A trapped electron with 44 nuclei, in a field

An electron spin 1/2 has H = 2000 Sᶻ + Σ A S·I (model values, MHz) with 6 × ¹⁹F (I = 1/2, A = 60), 6 × ³⁹K (I = 3/2, A = 40), 8 × ²³Na (I = 3/2, A = 12) and 24 × ²³Na (I = 3/2, A = 5). Bound the lowest energy E at M = Sᶻ + Σ Iᶻ = −85/2, −1/2 and 85/2.

Bounds are rounded outwards (lower ones down, upper ones up), and the pieces' minima and the coefficients in Hψ/ψ are rounded down. Gains and percentages come from the printed bounds.

A star of bonds has no sign problem, so by Perron–Frobenius each group's total spin K is maximal in the lowest state, K = (3, 9, 12, 36). Give each a piece A S·K + βSᶻ − μm, with m = Sᶻ + Kᶻ. These sum to H − μM if Σβ = 2000 + 3μ, and then E ≥ μM + the sum of their minima. Their lower Breit–Rabi levels are −A/4 − μm − ½√(A²(K+½)² + 2Aβm + β²), or AK/2 ± β/2 − μm in the stretched states m = ±(K+½). With μ = 0, β = (833, 802, 259, 106) gives E ≥ −511.964 − 587.271 − 203.665 − 144.579 = −1447.479 at every M.

Barta's bound is E ≥ min Hψ/ψ for any ψ > 0, with the off-diagonal elements made negative. View a group as 2K qubits with n up, and take ψ = Π zⁿ. To the diagonal energy, flip-flops add −Σ|A|z(2K − n)/2 with the electron up, and −Σ|A|n/(2z) with it down.

M = −85/2. The basis state Sᶻ = −1/2, Kᶻ = (3, 3, −12, −36) gives E ≤ −(2000 + 60×3 + 40×3 − 12×12 − 5×36)/2 = −988. With μ = −18 the minima are:
  A = 60, β = 361, at m = 5/2: −15 + 45 − ½√(210² + 108300 + 361²) ≥ −235.858
  A = 40, β = 1196, at m = 5/2: −10 + 45 − ½√(380² + 239200 + 1196²) ≥ −638.428
  A = 12, β = 198, at m = −25/2 (stretched): 72 − 99 − 225 ≥ −252.000
  A = 5, β = 191, at m = −71/2: −1.25 − 639 − ½√(182.5² − 67805 + 191²) ≥ −662.512
So E ≥ −235.858 − 638.428 − 252.000 − 662.512 + 765 = −1023.798. With z = (3.56, 2.88, 0.286, 0.102), Hψ/ψ is at least:
  electron up, Σn = 17: −1169.144 + 136.8n₁ + 77.6n₂ + 7.716n₃ + 2.755n₄, least at (0, 0, 0, 17): −1122.309
  electron down, Σn = 18: −568 − 38.427n₁ − 26.945n₂ − 26.98n₃ − 27.01n₄, least at (6, 0, 0, 12): −1122.682
So E ≥ −1122.682 by Barta. Diagonalizing 1820 states certifies [−1013.240, −1013.239], with ⟨Kᶻ⟩ ≈ (2.60, 3.27, −11.92, −35.97).

M = −1/2. The basis state Sᶻ = −1/2, Kᶻ = (3, 9, 12, −24) gives E ≤ −(2000 + 60×3 + 40×9 + 12×12 − 5×24)/2 = −1282. With μ = −2.9 the minima are:
  A = 60, β = 568, at m = 5/2: −15 + 7.25 − ½√(210² + 170400 + 568²) ≥ −374.194
  A = 40, β = 493, at m = 17/2: −10 + 24.65 − ½√(380² + 335240 + 493²) ≥ −410.406
  A = 12, β = 149, at m = 23/2: −3 + 33.35 − ½√(150² + 41124 + 149²) ≥ −116.130
  A = 5, β = 781.3, at m = −49/2: −1.25 − 71.05 − ½√(182.5² − 191418.5 + 781.3²) ≥ −408.573
So E ≥ −374.194 − 410.406 − 116.130 − 408.573 + 1.45 = −1307.853. With z = (3.1, 3.1, 3.1, 3), Hψ/ψ is at least:
  electron up, Σn = 59: −2092.4 + 123n₁ + 82n₂ + 24.6n₃ + 10n₄, least at (0, 0, 0, 59): −1502.4
  electron down, Σn = 60: −568 − 39.678n₁ − 26.452n₂ − 7.936n₃ − 3.334n₄, least at (6, 18, 24, 12): −1512.676
So E ≥ −1512.676 by Barta. Diagonalizing 6650 states certifies [−1290.033, −1290.032], with ⟨Kᶻ⟩ ≈ (2.99, 8.96, 11.87, −23.82).

M = 85/2. The basis state Sᶻ = −1/2, Kᶻ = (3, 9, 12, 19) gives E ≤ −(2000 + 60×3 + 40×9 + 12×12 + 5×19)/2 = −1389.5. With μ = −2.2 the minima are:
  A = 60, β = 585, at m = 5/2: −15 + 5.5 − ½√(210² + 175500 + 585²) ≥ −384.275
  A = 40, β = 514.4, at m = 17/2: −10 + 18.7 − ½√(380² + 349792 + 514.4²) ≥ −426.846
  A = 12, β = 156, at m = 23/2: −3 + 25.3 − ½√(150² + 43056 + 156²) ≥ −127.610
  A = 5, β = 738, at m = 33/2: −1.25 + 36.3 − ½√(182.5² + 121770 + 738²) ≥ −383.197
So E ≥ −384.275 − 426.846 − 127.610 − 383.197 − 93.5 = −1415.428. With z = (5.07, 6.61, 24.4, 59.9), Hψ/ψ is at least:
  electron up, Σn = 102: −17019.8 + 182.1n₁ + 152.2n₂ + 152.4n₃ + 152.25n₄, least at (0, 18, 12, 72): −1489.4
  electron down, Σn = 103: −568 − 35.918n₁ − 23.026n₂ − 6.246n₃ − 2.542n₄, least at (6, 18, 24, 55): −1487.69
So E ≥ −1489.4 by Barta. Diagonalizing 1820 states certifies [−1397.517, −1397.516], with ⟨Kᶻ⟩ ≈ (2.99, 8.96, 11.90, 19.15).

Each bound's distance from the upper end of E's enclosure, relative to that end's gain below the basis state. The last two bounds optimize a log ψ that is quadratic in the n's:
M | gain | pieces | Barta | quadratic, lower | quadratic, upper
−85/2 | 25.239 | 42% | 434% | −1016.11 (11%) | −1013.217 (0.087%)
−1/2 | 8.032 | 222% | 2772% | −1305.29 (190%) | −1289.983 (0.61%)
85/2 | 8.016 | 223% | 1146% | −1406.77 (115%) | −1397.484 (0.40%)